The mean square radius and mean inverse radius of a valence electron in Hellmann's pseudopotential, for l = 1

One particle moves in the 3D continuum with H = −½∇² + V, where V = −1/r + 2 exp(−r/2)/r. Its lowest state with angular momentum l = 1 is ψ, with energy E₀. Enclose the mean square radius ⟨r²⟩ and the mean inverse radius ⟨1/r⟩, using trial functions that are r exp(−κr) times a polynomial of n terms. Bounds are rounded outwards. Widths are taken from the printed bounds; other table entries, intermediate steps and diagnostics use unrounded values.

The bound τ is rounded up, except where it multiplies another number. The table's energies E are rounded up too.

The core term is positive, so V ≥ −1/r, and the second l = 1 level is at least that Coulomb problem's, β = −1/18.

Take the radial trial function φ = (1 + 2r)g, with g = r exp(−2r/5). Averages over the density g²r² are [rᵏ exp(−μr)] = (128/9375)(k + 4)!/(4/5 + μ)^(k + 5). Hφ = hg, with h = −21/(5r) + 8/25 − 4r/25 + (2/r + 4) exp(−r/2). The squared norm is 1 + 25 + 375/2 = 427/2, while [(1 + 2r)h] ≈ −21/25 − 202/25 + 3 − 15 + 8192/142805 + 0.7060300 + 2.715500 ≈ −17.4411 and [h²] ≈ 1.42979. So E ≈ −0.081691, which before rounding leaves the variance σ² ≈ 2.3448×10⁻⁵. By Temple and Eckart, φ's angle to ψ has tan θ ≤ τ = σ/(β − E) = 0.0048423/0.026136 ≈ 0.1853.

A small angle alone does not bound an unbounded A. But expanding ⟨ψ|A|φ⟩ about either state shows that their means differ by at most τ(Δ + Δ_ψ), where Δ and Δ_ψ are the standard deviations of A in φ and ψ. For A = r², φ has ⟨A⟩ = 72375/854 ≈ 84.75 and ⟨A²⟩ = 11409375/976, so Δ = 67.14. The gap limits ψ's spread: Aψ's excited part has the energy ½⟨A′²⟩, so Δ_ψ² ≤ ⟨A′²⟩/(2(β − E)) = 76.52⟨r²⟩. The unknown X = ⟨r²⟩ then obeys X ≤ 97.19 + 1.621√X, so X ≤ 114.6. From below, A ≥ 0 is enough (Weinhold): ⟨A⟩ ≥ ⟨ψ|A|φ⟩²/84.75 ≥ (84.75 − 0.1853×67.14)²/(84.75(1 + τ²)) ≈ 59.64.

For A = 1/r, φ has ⟨A⟩ = 292/2135 ≈ 0.1368 and ⟨A²⟩ = 104/4575, so Δ = 0.06346. For l = 1, the kinetic energy T obeys T/2 − 1/r ≥ −1/4, so T ≤ 2(H + 1/4), and Hardy's 1/r² ≤ 8T/9 gives Δ_ψ² ≤ 0.2992 − ⟨A⟩² ≤ 0.5358², with the lower bound found next. So ⟨A⟩ ≤ 0.1368 + 0.1853×(0.06346 + 0.5358) ≈ 0.248. From below, A ≥ 0 is enough (Weinhold): ⟨A⟩ ≥ ⟨ψ|A|φ⟩²/0.1368 ≥ (0.1368 − 0.1853×0.06346)²/(0.1368(1 + τ²)) ≈ 0.1104.

Each row takes the round κ with the least τ, in a range set by a numerical estimate of ⟨r⟩, with round coefficients up to n = 2 and Ritz vectors beyond, all evaluated in exact rationals. The times leave out the search:
n | κ | ms | E | σ | τ | ⟨r²⟩ in φ | in ψ | ⟨1/r⟩ in φ | in ψ
1 | 1/4 | 0.5 | −0.0781250 | 0.0298 | 1.33 | 120.0 | [0, 563] | 0.1250 | [0.002, 0.951]
2 | 2/5 | 0.9 | −0.0816913 | 0.00484 | 0.186 | 84.75 | [59, 115] | 0.1368 | [0.110, 0.248]
3 | 1/2 | 2 | −0.0818718 | 0.00175 | 0.0665 | 74.68 | [67.1, 83.7] | 0.1428 | [0.133, 0.183]
4 | no smaller τ found | – | – | – | – | – | – | – | –
6 | 1/2 | 5 | −0.0818983 | 0.000179 | 0.00679 | 76.57 | [75.7, 77.5] | 0.1422 | [0.1412, 0.1462]
8 | 3/5 | 9 | −0.0818983 | 3.10×10⁻⁵ | 0.00118 | 76.57 | [76.43, 76.74] | 0.14216 | [0.14200, 0.14286]
12 | 3/5 | 16 | −0.0818983 | 4.60×10⁻⁶ | 0.000175 | 76.573 | [76.551, 76.597] | 0.14216 | [0.14213, 0.14227]

The last intervals are 0.060% and 0.098% of their middles wide. Finite differences (uncertified) give ⟨r²⟩ = 76.57 and ⟨1/r⟩ = 0.1422, and the rest of the spectrum from −0.042, so β keeps 66% of the gap. The worked φ's true tan θ is 0.066, against 0.19. For ⟨r²⟩, the true Δ_ψ is 59.4, against the last row's bound of 76.3.